Lattice gas on the ruby lattice, with V₁, V₂, V₄ and W

The infinite ruby lattice has sites (−1,−1), (2,−1), (1,1), (3,1), (−1,2), (1,3), repeated with periods (5,0) and (0,5), with metric R² = x² + xy + y². Each site has an occupation n = 0 or 1, and H = Σ V nᵢnⱼ + Σ W nᵢnⱼnₖ, counting each pair once, with couplings labelled by symmetry class. W acts on every image of the equilateral triangle (1,1), (3,1), (1,3) (1/3 per site).

class | R² | example | pairs per site
1 | 3 | (2,−1) to (1,1) | 1
2 | 4 | (1,1) to (3,1) | 1
4 | 9 | (−2,1) to (1,1) | 1

Bound the least energy per site E₀ at each density θ from 0 to 1, for (V₁, V₂, V₄, W) = (8, 2, 3, 2), (12, 7, −3, −1), (6, 3, 5, −2), (12, −5, −3, 2) and (6, −3, 1, −2).

With spatial averages θ = ⟨n⟩, P = ⟨nᵢnⱼ⟩ and T = ⟨nᵢnⱼnₖ⟩, the energy per site is E = V₁P₁ + V₂P₂ + V₄P₄ + (1/3)WT. An inequality that holds in every state of a small cluster can be averaged over all the cluster's symmetry images. That makes it a linear constraint on these moments in any configuration, periodic or not. Below, a, b, c, … are the values on a cluster's sites, in order, and brackets give the classes of their pairs. Coexisting domains of two structures attain the chord between their points (θ, E). Kanamori's method proves a chord to be E₀ by writing E minus the chord as a sum of nonnegative terms.

For (8, 2, 3, 2), E = 8P₁ + 2P₂ + 3P₄ + (2/3)T. A search of periodic cells suggests these structures, with moments (θ, P₁, P₂, P₄, T):
I: the empty lattice; (0, 0, 0, 0, 0); E = 0
II: particles only where x ≡ 2, 3 mod 5 (6-site cell); (1/3, 0, 0, 0, 0); E = 0
III: particles only where y ≡ 1, 4, 7, 8 mod 10 (12-site cell); (1/2, 0, 1/6, 1/2, 0); E = 11/6
IV: vacancies only where x ≡ 2, 3 mod 5 (6-site cell); (2/3, 1/3, 1/3, 1/3, 0); E = 13/3
V: the full lattice; (1, 1, 1, 1, 1); E = 41/3

Chord I–II is exact, as E = 8P₁ + 2P₂ + 3P₄ + (2/3)T ≥ 0.
On the equilateral triangle a (1,1), b (3,1), c (1,3) [all pairs in class 2], the integer N = a+b+c has ⟨N⟩ = 3θ and ⟨N²⟩ = 3θ + 6P₂, so (N−1)(N−2) ≥ 0 gives L₁ = 1 − 3θ + 3P₂ ≥ 0.
On the triangle a (−2,1), b (1,1), c (−1,2) [ac, bc in class 1; ab in 4], (a+b+c−1)(a+b+c−2) ≥ 0 gives L₂ = 1 − 3θ + 2P₁ + P₄ ≥ 0.
Chord II–III is exact, as E − (11θ − 11/3) = (2/3)L₁ + 3L₂ + 2P₁ + (2/3)T ≥ 0.
On (2,−1), (1,1) [in class 1], L₃ = ⟨(1−a)(1−b)⟩ = 1 − 2θ + P₁ ≥ 0.
Chord III–IV is exact, as E − (15θ − 17/3) = (2/3)L₁ + 3L₂ + 2L₃ + (2/3)T ≥ 0.
On (−2,1), (1,1) [in class 4], L₄ = ⟨(1−a)(1−b)⟩ = 1 − 2θ + P₄ ≥ 0.
On (1,1), (3,1) [in class 2], L₅ = ⟨(1−a)(1−b)⟩ = 1 − 2θ + P₂ ≥ 0.
On (1,1), (3,1), (1,3) [all pairs in class 2; abc in T], ⟨a(1−b)(1−c) + b(1−a)(1−c) + c(1−a)(1−b)⟩ = 3θ − 6P₂ + 3T, so L₆ = θ − 2P₂ + T ≥ 0.
Chord IV–V is exact, as E − (28θ − 43/3) = 8L₃ + 3L₄ + (10/3)L₅ + (2/3)L₆ ≥ 0.

So at chemical potential μ the ground state has θ = 1/3 for 0 < μ < 11, θ = 1/2 for 11 < μ < 15 and θ = 2/3 for 15 < μ < 28. A linear program at fixed θ also bounds E₀, starting from the range that the one-site moment leaves each term alone (Fréchet's inequalities). The table gives its bound at the θ of II, III and IV as larger clusters are admitted, and the worst gap there, relative to the 133/81 by which IV beats a random arrangement with the same θ, which has E = 484/81.

θ | 1/3 | 1/2 | 2/3 | gap
each term alone (Fréchet) | 0 | 0 | 13/3 | 112%
plus L on ≤ 3 sites | 0 | 11/6 | 13/3 | 0

For (12, 7, −3, −1), E = 12P₁ + 7P₂ − 3P₄ − (1/3)T. The candidates are:
I: θ = 0, E = 0
VI: particles only where 4x − y ≡ 1, 2, 13, 14 mod 15 (18-site cell); (1/3, 0, 0, 1/3, 0); E = −1
III: θ = 1/2, E = −1/3
VII: vacancies only where 4x − y ≡ 1, 9, 12, 13 mod 15 (18-site cell); (2/3, 1/3, 1/3, 2/3, 0); E = 13/3
V: θ = 1, E = 47/3

On the sites of L₄, L₇ = ⟨a(1−b)⟩ = θ − P₄ ≥ 0.
On the sites of L₆, ⟨ab(1−c) + ac(1−b) + bc(1−a)⟩ = 3P₂ − 3T, so L₈ = P₂ − T ≥ 0.
Chord I–VI is exact, as E + 3θ = 3L₇ + (1/3)L₈ + 12P₁ + (20/3)P₂ ≥ 0.
On the sites of L₆, L₉ = ⟨(1−a)(1−b)(1−c)⟩ = 1 − 3θ + 3P₂ − T ≥ 0.
Chord VI–III is exact, as E − (4θ − 7/3) = 2L₁ + 3L₇ + (1/3)L₉ + 12P₁ ≥ 0.
Chord III–VII is exact, as E − (28θ − 43/3) = 2L₁ + 12L₃ + 3L₇ + (1/3)L₉ ≥ 0.
Chord VII–V is exact, as E − (34θ − 55/3) = 12L₃ + 6L₅ + 3L₇ + (1/3)L₉ ≥ 0.
So θ = 1/3 for −3 < μ < 4, θ = 1/2 for 4 < μ < 28 and θ = 2/3 for 28 < μ < 34. At θ = 1/2 the linear program's bound, with Fréchet's inequalities always kept, drops from −1/3 to −7/18 without L₉. No other single L matters there.

For (6, 3, 5, −2), E = 6P₁ + 3P₂ + 5P₄ − (2/3)T. The candidates are:
I: θ = 0, E = 0
II: θ = 1/3, E = 0
IV: θ = 2/3, E = 14/3
V: θ = 1, E = 40/3

Chord I–II is exact, as E = (2/3)L₈ + 6P₁ + (7/3)P₂ + 5P₄ ≥ 0.
On (1,−2), (−2,1), (1,1) [all pairs in class 4], (a+b+c−1)(a+b+c−2) ≥ 0 gives L₁₀ = 1 − 3θ + 3P₄ ≥ 0.
Chord II–IV is exact, as E − (14θ − 14/3) = (1/3)L₁ + 3L₂ + (2/3)L₉ + (2/3)L₁₀ ≥ 0.
Chord IV–V is exact, as E − (26θ − 38/3) = 6L₃ + 5L₄ + L₅ + (2/3)L₉ ≥ 0.
So θ = 1/3 for 0 < μ < 14 and θ = 2/3 for 14 < μ < 26.

For (12, −5, −3, 2), E = 12P₁ − 5P₂ − 3P₄ + (2/3)T. The candidates are:
I: θ = 0, E = 0
VIII: particles only where x ≡ 2, 4 mod 5 (6-site cell); (1/2, 0, 1/2, 1/2, 1/2); E = −11/3
V: θ = 1, E = 14/3

Chord I–VIII is exact, as E + (22/3)θ = (13/3)L₆ + 3L₇ + (11/3)L₈ + 12P₁ ≥ 0.
Chord VIII–V is exact, as E − ((50/3)θ − 12) = 12L₃ + (13/3)L₆ + 3L₇ + (11/3)L₈ ≥ 0.
So θ = 1/2 for −22/3 < μ < 50/3. At θ = 1/2 the linear program's bound drops from −11/3 to −4 without L₆. No other single L matters there.

For (6, −3, 1, −2), E = 6P₁ − 3P₂ + P₄ − (2/3)T. The candidates are:
I: θ = 0, E = 0
IX: particles only at (−1,−3), (−3,−1), (−1,−1), (1,1), (3,1), (1,3), with periods (10,0), (0,10) (24-site cell); (1/4, 0, 1/4, 0, 1/4); E = −11/12
X: particles only where 19x − y ≡ 1, 3, 6, 8, 12, 14, 26, 28, 32, 34, 37, 39 mod 40 (48-site cell); (3/8, 0, 3/8, 1/6, 3/8); E = −29/24
XI: particles only at (2,−11), (−1,−8), (4,−8), (−3,−6), (−1,−6), (2,−6), (4,−6), (6,−4), (8,−4), (−1,−3), (6,−2), (11,−2), (−3,−1), (−1,−1), (1,1), (3,1), (6,1), (8,1), (11,1), (13,1), (−11,2), (−6,2), (1,3), (6,3), (11,3), (−11,4), (−8,4), (−6,4), (−4,6), (−2,6), (4,7), (−4,8), (2,9), (4,9), (−4,11), (−2,11), with periods (15,−15), (5,20) (90-site cell); (2/5, 0, 2/5, 2/9, 2/5); E = −56/45
VIII: θ = 1/2, E = −4/3
XII: vacancies only at (2,−11), (4,−8), (2,−6), (4,−6), (6,−4), (8,−4), (−6,−3), (−1,−3), (6,−2), (11,−2), (−8,−1), (−6,−1), (−3,−1), (−1,−1), (1,1), (3,1), (−11,2), (−6,2), (9,2), (1,3), (−11,4), (−8,4), (−6,4), (7,4), (9,4), (−4,6), (−2,6), (1,6), (3,6), (−4,8), (1,8), (−4,11), (−2,11), (1,11), (3,11), (1,13), with periods (15,−15), (5,20) (90-site cell); (3/5, 1/5, 3/5, 19/45, 3/5); E = −26/45
XIII: vacancies only where 19x − y ≡ 1, 3, 6, 8, 12, 14, 26, 28, 32, 34, 37, 39 mod 40 (48-site cell); (5/8, 1/4, 5/8, 5/12, 5/8); E = −3/8
XIV: vacancies only at (−1,−3), (−3,−1), (−1,−1), (1,1), (3,1), (1,3), with periods (10,0), (0,10) (24-site cell); (3/4, 1/2, 3/4, 1/2, 3/4); E = 3/4
V: θ = 1, E = 10/3

Chord I–IX is exact, as E + (11/3)θ = (11/3)L₆ + (13/3)L₈ + 6P₁ + P₄ ≥ 0.
On a (2,−1), b (4,−1), c (1,1), d (3,1), e (−1,2), f (4,2), g (1,3), k (2,4), add these lines, whose means follow the arrows:
  2k − 2e → 0
  2ac + bd + ce + df + gk → 6P₁
  −(cd + cg + dg) − 2ab − 4fk → −9P₂
  4bf + 2ae → 6P₄
  eg − bc → 0, in a further class 3, with R² = 7
  2ek − 2bk → 0, in a further class 7, with R² = 19
  cdg → T
Over 2⁸ states the least sum is −2, so L₁₁ = 2 + 6P₁ − 9P₂ + 6P₄ + T ≥ 0.
Chord IX–X is exact, as E − (−(7/3)θ − 1/3) = (7/3)L₆ + (19/6)L₈ + (1/6)L₁₁ + 5P₁ ≥ 0.
Chord X–XI is not proved: E − (−(13/9)θ − 31/45) = (8/15)L₂ + (137/45)L₆ + (341/90)L₈ + (7/90)L₁₁ + (67/15)P₁ ≥ 0 falls 1/45 short, at moments (2/5, 0, 2/5, 1/5, 2/5) for which no structure was found.
Chord XI–VIII is not proved: E − (−(8/9)θ − 41/45) = (13/15)L₂ + (157/45)L₆ + (188/45)L₈ + (1/45)L₁₁ + (62/15)P₁ ≥ 0 falls 1/45 short, at moments (2/5, 0, 2/5, 1/5, 2/5) for which no structure was found.
On the sites of L₁₁, add:
  −(c + d + f + g + k) − 4e → −9θ
  2ac + bd + ce + df + gk → 6P₁
  −2fk − 4ab → −6P₂
  4bf + 2ae → 6P₄
  eg − bc → 0, in class 3
  2ek − 2af → 0, in class 7
  −cdg → −T
Over 2⁸ states the least sum is −6, so L₁₂ = 6 − 9θ + 6P₁ − 6P₂ + 6P₄ − T ≥ 0.
Chord VIII–XII is not proved: E − ((68/9)θ − 77/15) = (13/15)L₂ + (62/15)L₃ + (158/45)L₆ + (187/45)L₈ + (1/45)L₁₂ ≥ 0 falls 1/45 short, at moments (3/5, 1/5, 3/5, 2/5, 3/5) for which no structure was found.
Chord XII–XIII is not proved: E − ((73/9)θ − 82/15) = (8/15)L₂ + (67/15)L₃ + (281/90)L₆ + (167/45)L₈ + (7/90)L₁₂ ≥ 0 falls 1/45 short, at moments (3/5, 1/5, 3/5, 2/5, 3/5) for which no structure was found.
Chord XIII–XIV is exact, as E − (9θ − 6) = 5L₃ + (5/2)L₆ + 3L₈ + (1/6)L₁₂ ≥ 0.
Chord XIV–V is exact, as E − ((31/3)θ − 7) = 6L₃ + L₄ + (11/3)L₆ + (13/3)L₈ ≥ 0.
So θ = 1/4 for −11/3 < μ < −7/3 and θ = 3/4 for 9 < μ < 31/3. This leaves out the structures next to an unproved chord. At θ = 1/2 the linear program's bound drops from −4/3 to −3/2 without L₂. No other single L matters there.

The searches whose results were kept took 0.8 s.